The electric field gradient at O′ in trans-nitrous acid from density matrices under an energy cap

trans-Nitrous acid, HONO, is a chain H–O–N–O′ with dihedral angle τ (0° is cis), with z pointing from O to N and H in the yz plane on the +y side. It has O–H = 0.97 Å, O–N = 1.40 Å, O′–N = 1.17 Å, ∠HON = 103°, ∠O′NO = 111° and τ = 180°. Ĥ is the Coulomb Hamiltonian of 8 electrons (16 more are frozen) in 8 orbitals: 1a″² 9a′² 2a″² 10a′² of Hartree–Fock (RHF) in cc-pVDZ, and the 4 virtual combinations closest to the STO-3G space. Its rounded integrals define a finite-basis problem, not the continuum one. Energies are in mEh, with totals counted from E(RHF) = −204.658 Eh. The Fock levels are 1a″ −681 (40% on N), 9a′ −615 (47% on O), 2a″ −519 (67% on O), 10a′ −451 (46% on O′), 3a″ 158 (57% on N), 11a′ 431 (50% on N), 12a′ 521 (58% on H) and 13a′ 799 (52% on N). Percentages are uncertified weights of orbitals on atoms and, below, of vectors in excitations i → a of the RHF determinant (only the largest are listed).

ψ is the lowest of 900 ¹A′ states (in Cs), and A is the electric field gradient at O′, Σq(3x² − r²)/r⁵ over all other charges q, about that nucleus (in a.u.). Operators are projected on these states. Enclose ⟨A⟩ in ψ by semidefinite programs over the 583 elements of the one- and two-electron density matrices, given the electron number N, the spin S and an upper bound U on the energy. Bounds are rounded outwards. Widths are taken from the printed bounds; other table entries, intermediate steps and diagnostics use unrounded values.

The one-electron matrix of A has the rounded eigenvalues −4.13, 0.01 (×2), 0.03 (×2), 0.05, 1.52, 1.75, and the nuclei and frozen electrons add 2.63. Filling the unrounded ones from either end with 4 pairs gives A₋ = −5.6 ≤ A ≤ A₊ = 9.4. Shell by shell, RHF gives 2.629 (nuclei and frozen electrons) − 2×1.019 (1a″) + 2×0.639 (9a′) − 2×0.982 (2a″) + 2×0.900 (10a′) ≈ 1.71. Every state has ⟨O†O⟩ ≥ 0 for O ~ aa (D), a†a† (Q) and a†a (G), and ⟨O†O + OO†⟩ ≥ 0 for aaa (T1) and a†aa (T2). For O ~ a†a that keep its spin and spatial symmetry, the eigenstate ψ also obeys 13 Brillouin equations ⟨[Ĥ, O]⟩ = 0 (B) and, being the lowest, stability, ⟨[O†, [Ĥ, O]]⟩ ≥ 0 (St). So ⟨A⟩ lies between the extremes of A over all density matrices that pass these tests and have ⟨Ĥ⟩ ≤ U; no gap is needed. With U = −71.49, from full CI, verified dual solutions give these intervals, whose widths are in units of 0.0552, the distance from RHF's 1.7060 to the uncertified true 1.6508:
conditions | largest block | seconds | energy ≥ | ⟨A⟩ | width
D and occupations ≤ 2 | 21 | 1.1 | −3700 | [−5.6, 9.4] | 270
DQ | 21 | 1.1 | −1214 | [−3.8, 6.1] | 180
DQG | 34 | 3.0 | −82 | [0.7, 2.4] | 31
DQG + B | 34 | 2.8 | −82 | [1.17, 1.94] | 14
DQG + T1 + T2 | 260 | 120 | −71.93 | [1.47, 1.82] | 6.3
DQG + T1 + T2 + B | 260 | 110 | −71.93 | [1.57, 1.72] | 2.7

B removes 55% of the DQG width. It cannot raise the energy bound, since the relaxed set is closed under orbital rotations. T1 and T2 take the distance from that bound to U from 10.51 to 0.44, for which a square-root law predicts a width of 1.7×√(0.44/10.51) ≈ 0.35; it is 0.35. Keeping occupations between 0 and 2, DQG + B gives [1.02, 2.00] without D, [0.6, 2.0] without Q and [−3.4, 5.8] without G.

On states of this N and S, with the squares O†O sorted by O's spin, the DQG certificates read, with rounded multipliers, A − 0.7 ⪰ 0.0441(U − Ĥ) + squares, whose mean in ψ includes 55% from singlet G, 17% from triplet G and 11% from singlet D; and 2.4 − A ⪰ 0.0373(U − Ĥ) + squares, whose mean in ψ includes 66% from singlet G, 11% from triplet G and 9.2% from singlet Q. DQG's extreme one-electron density matrices (uncertified) differ most in:
element | of A | at the minimum | in ψ | at the maximum
2a″–3a″ | 1.45 | −0.226 | −0.045 | 0.087
10a′–11a′ | 0.38 | −0.156 | −0.058 | −0.001
1a″–3a″ | 1.49 | 0.009 | 0.060 | 0.130
9a′–11a′ | 0.33 | −0.092 | −0.027 | 0.021
The minimum has |⟨[Ĥ, O]⟩| = 130 for the rotation of 2a″ into 3a″, and a violated doublet T2 condition, led by a†(1a″) a(3a″) a(2a″). The maximum has |⟨[Ĥ, O]⟩| = 140 for the rotation of 2a″ into 3a″, and a violated doublet T2 condition, led by a†(1a″) a(3a″) a(2a″).

Looser caps give these intervals, beside the extremes over genuine states under the same cap:
cap U | all ¹A′ states (uncertified) | DQG | DQG + B | DQG + B + St
none | – | [−5.6, 9.4] | [−5.6, 9.4] | [−5.0, 8.9]
0 (RHF) | [−0.8, 3.6] | [−1.1, 3.8] | [−0.3, 2.5] | [−0.3, 2.5]
−68.5 (CISD) | [1.19, 2.09] | [0.6, 2.5] | [1.10, 1.98] | [1.10, 1.98]
−71.49 (full CI) | [1.624, 1.677] | [0.7, 2.4] | [1.17, 1.94] | [1.17, 1.94]

Under the RHF cap, DQG + B gives a narrower interval than perfect knowledge of which density matrices belong to states would. Every interval contains the RHF value, 1.706, so the direction of the correlation shift is not decided. ⟨A⟩ is positive, as DQG is the first to prove.